BHe⁶⁺ at a bond length of 1, 5dσ state: a lower bound for an excited state, by cutting at its nodes

An electron moves around two fixed nuclei on the z axis: A, of charge 5, at z = −0.5, and B, of charge 2, at z = 0.5. The boron nucleus is A, not B. The electron's distances are a from A and b from B. In atomic units, without the constant Coulomb energy between A and B,
  H = −∇²/2 + V, with V = −5/a − 2/b.
Use the prolate spheroidal coordinates λ = a + b and μ = a − b, and let p = λ² − μ², so that λ ≥ 1, −1 ≤ μ ≤ 1 and V = 6μ/p − 14λ/p. The eigenfunctions with angular momentum 0 about the axis can be taken to be a function of λ times a function of μ. E is the energy of the one with two nodes in λ and two nodes in μ, named here by its united-atom limit. Numerically, E ≈ −1.07519 (computed). The task is to prove E ≥ −1.078 without a basis set.

On functions of λ and μ, 0.5p(H + 1.078) acts as the sum of
  L = −(λ² − 1)∂²/∂λ² − 2λ∂/∂λ + 0.539λ² − 7λ and
  M = −(1 − μ²)∂²/∂μ² + 2μ∂/∂μ + 3μ − 0.539μ².
Let F be L's eigenvalue with two nodes, and G be M's with two nodes. If −1.078 is replaced by a higher energy, F + G falls, because p > 0, and it vanishes at E. So the claim is that F + G ≥ 0. Numerically F ≈ −5.9055 and G ≈ 5.9319, so the two lower bounds can afford to lose 0.0264 between them.

To bound an eigenvalue with n nodes, cut the range at any n points. Vanishing there is n conditions, so by the min–max principle the eigenvalue is at least the lowest of the pieces' own lowest eigenvalues, for functions that vanish at the cuts. Nothing is lost if the cuts are at the true nodes. By Barta's inequality, a piece's lowest eigenvalue is at least the infimum of w = Lφ/φ, or Mφ/φ, for any smooth φ that is positive inside it. Take φ to be exp(−S) times a factor that vanishes at the cuts, with separate coefficients in S on each piece. Each round works on one variable, and first tries moving its cuts, if any are free to move. If there are none, or that wins back too little of the loss, it adds a term instead. The terms to try are drawn at random from a short list, with some constants sized from the computed mean of λ on its outermost piece. They are judged by the total over the pieces, since moving the cuts can share out a gain. Optimized values are only computed. The losses come from the printed numbers, as does the final percentage, which is rounded up.

A hydrogen-like 5d orbital with this energy has its radial nodes at r ≈ 1.48 and 3.28. At that distance from the axis in the midplane, λ = √(1 + 4r²), so first cut at λ = 3.1 and 6.6.
On 1 ≤ λ ≤ 3.1, with φ = (3.1 − λ) exp(−αλ),
  w = −α²(λ² − 1) + (2α − 7)λ + 0.539λ² − 2α(λ² − 1)/(3.1 − λ) + 2λ/(3.1 − λ).
The best choice is α ≈ −0.095, for which inf w ≈ −8.16.
On 3.1 ≤ λ ≤ 6.6, with φ = (6.6 − λ)(λ − 3.1) exp(−αλ),
  w = −α²(λ² − 1) + (2α − 7)λ + 0.539λ² − (2 + 19.4λ − 6λ²)/((6.6 − λ)(λ − 3.1)) + 2α(9.7 − 2λ)(λ² − 1)/((6.6 − λ)(λ − 3.1)).
The best choice is α ≈ 0.326, for which inf w ≈ −5.87.
On λ ≥ 6.6, with φ = (λ − 6.6) exp(−αλ),
  w = −α²(λ² − 1) + (2α − 7)λ + 0.539λ² + 2α(λ² − 1)/(λ − 6.6) − 2λ/(λ − 6.6).
The best choice is α ≈ 0.407, for which inf w ≈ −6.56.

First cut μ at the nodes of the united atom's spherical harmonic, μ = −0.58 and 0.58. With only μ in S, some piece has no bound (computed), so include μ² too.
On −1 ≤ μ ≤ −0.58, with φ = (−0.58 − μ) exp(−αμ − βμ²),
  w = 2β(1 − μ²) + (3 − 2α)μ − (4β + 0.539)μ² − 2α(1 − μ²)/(−0.58 − μ) − 2μ/(−0.58 − μ) − 4βμ(1 − μ²)/(−0.58 − μ) − (1 − μ²)(α + 2βμ)².
The best choice is α ≈ 0.914 and β ≈ 0.042, for which inf w ≈ 2.9.
On −0.58 ≤ μ ≤ 0.58, with φ = (0.58 + μ)(0.58 − μ) exp(−αμ − βμ²),
  w = 2β(1 − μ²) + (3 − 2α)μ − (4β + 0.539)μ² − (6μ² − 2)/((0.58 + μ)(0.58 − μ)) − 4αμ(1 − μ²)/((0.58 + μ)(0.58 − μ)) − 8βμ²(1 − μ²)/((0.58 + μ)(0.58 − μ)) − (1 − μ²)(α + 2βμ)².
The best choice is α ≈ 0.147 and β ≈ −0.138, for which inf w ≈ 5.6.
On 0.58 ≤ μ ≤ 1, with φ = (μ − 0.58) exp(−αμ − βμ²),
  w = 2β(1 − μ²) + (3 − 2α)μ − (4β + 0.539)μ² + 2α(1 − μ²)/(μ − 0.58) + 2μ/(μ − 0.58) + 4βμ(1 − μ²)/(μ − 0.58) − (1 − μ²)(α + 2βμ)².
The best choice is α ≈ −1.16 and β ≈ 0.311, for which inf w ≈ 8.3.

Round 1. The bounds lose 2.3 on F and 3.0 on G, so work on G. The lowest piece is −1 ≤ μ ≤ −0.58. A piece's level rises as it shrinks, so adjust the cuts numerically, towards equal bounds. Rounded, the new cuts are at μ = −0.7119 and 0.3769, and inf w on the pieces is 5.9178, 5.9188 and 5.9186.

Round 2. The bounds lose 2.3 on F and 0.014 on G, so work on F. The lowest piece is 1 ≤ λ ≤ 3.1. A piece's level rises as it shrinks, so adjust the cuts numerically, towards equal bounds. Rounded, the new cuts are at λ = 2.85 and 6.44, and inf w on the pieces is −7.41, −7.35 and −7.42.

Round 3. The bounds lose 1.5 on F and 0.014 on G, so work on F. An attempt to move the cuts gains little. The piece whose bound is furthest below its own computed level is λ ≥ 6.44, where the best S is about 0.41λ, for which w is 111.2, 5.2, −7.1, 1.1 and 65.3 at λ = 6.6, 7.4, 9.2, 13.4 and 21.9. Try another term in S:
  term | inf w on each piece
  ln(10 + λ) | −6.68, −6.22, −5.88
  1/(1 + λ) | −6.48, −5.95, −3.63
  1/λ | −6.70, −6.17, −3.85
  ln(1 + λ) | −6.48, −5.96, −4.57
Keep 1/(1 + λ), which has the highest total, so that S = αλ + β/(1 + λ).

Round 4. The bounds lose 0.57 on F and 0.014 on G, so work on F. The lowest piece is 1 ≤ λ ≤ 2.85. A piece's level rises as it shrinks, so adjust the cuts numerically, towards equal bounds. Rounded, the new cuts are at λ = 2.64 and 6.06, and inf w on the pieces is −5.995, −5.969 and −5.989.

Round 5. The bounds lose 0.090 on F and 0.014 on G, so work on F. An attempt to move the cuts gains little. The piece whose bound is furthest below its own computed level is 2.64 ≤ λ ≤ 6.06, where the best S is about 0.542308λ + 5.2/(1 + λ), for which w is −5.527, −5.792, −5.969, −5.612 and −1.080 at λ = 2.8, 3.6, 4.4, 5.1 and 5.8. Try another term in S:
  term | inf w on each piece
  λ² | −5.957, −5.812, −5.989
  ln(10 + λ) | −5.958, −5.797, −5.850
  ln(1 + λ) | −5.961, −5.789, −5.858
  ln(λ) | −5.976, −5.791, −5.857
  λ³ | −5.953, −5.831, −5.989
On the unbounded piece, λ² or λ³ would send w to −∞, so neither is ever used there, and the last entry in such a row is just the old bound.
Keep ln(10 + λ), which has the highest total, so that S = αλ + β/(1 + λ) + γ ln(10 + λ).

Round 6. The bounds lose 0.053 on F and 0.014 on G, so work on F. The lowest piece is 1 ≤ λ ≤ 2.64. A piece's level rises as it shrinks, so adjust the cuts numerically, towards equal bounds. Rounded, the new cuts are at λ = 2.6227 and 6.0485, and inf w on the pieces is −5.9159, −5.9156 and −5.9158.

Round 7. The bounds lose 0.010 on F and 0.014 on G, so work on G. An attempt to move the cuts gains little. The piece whose bound is furthest below its own computed level is 0.3769 ≤ μ ≤ 1, where the best S is about −0.4639μ + 0.17μ², for which w is 10.063, 6.098, 5.921, 5.930 and 5.930 at μ = 0.41, 0.55, 0.69, 0.83 and 0.95. Try another term in S:
  term | inf w on each piece
  μ⁴ | 5.9245, 5.9198, 5.9371
  1/(2 − μ) | 5.9249, 5.9228, 5.9351
  μ³ | 5.9247, 5.9224, 5.9385
  1/(2 + μ) | 5.9241, 5.9212, 5.9402
  ln(2 + μ) | 5.9242, 5.9215, 5.9398
Keep μ³, which has the highest total, so that S = αμ + βμ² + γμ³.

The bounds are now about −5.9159 and 5.9224, whose sum is safely positive. So it is enough to prove F ≥ −5.92 and G ≥ 5.92. On each piece, try subsets of the terms, and keep the fewest that leave room for rounding. Round their coefficients one at a time, optimizing the rest again. With these rounded coefficients, each piece's inequality is one for a polynomial on an interval, and is proved by Bernstein subdivision:
  1 ≤ λ ≤ 2.6227: φ = (2.6227 − λ) exp(−S) with S = 2.031λ + 3.3/(1 + λ) − 17 ln(10 + λ) gives w ≥ −5.92
  2.6227 ≤ λ ≤ 6.0485: φ = (6.0485 − λ)(λ − 2.6227) exp(−S) with S = 0.8814λ + 3.82/(1 + λ) − 5.5 ln(10 + λ) gives w ≥ −5.92
  λ ≥ 6.0485: φ = (λ − 6.0485) exp(−S) with S = 0.7276λ + 17.9/(1 + λ) − 3 ln(10 + λ) gives w ≥ −5.92
  −1 ≤ μ ≤ −0.7119: φ = (−0.7119 − μ) exp(−S) with S = 2.22μ + 0.72μ² + 0.16μ³ gives w ≥ 5.92
  −0.7119 ≤ μ ≤ 0.3769: φ = (0.3769 − μ)(0.7119 + μ) exp(−S) with S = 0.4966μ − 0.0221μ² − 0.002μ³ gives w ≥ 5.92
  0.3769 ≤ μ ≤ 1: φ = (μ − 0.3769) exp(−S) with S = −0.7μ + 0.43μ² − 0.1μ³ gives w ≥ 5.92
Hence F + G ≥ 0, and E ≥ −1.078, which is within 0.27% of the computed E.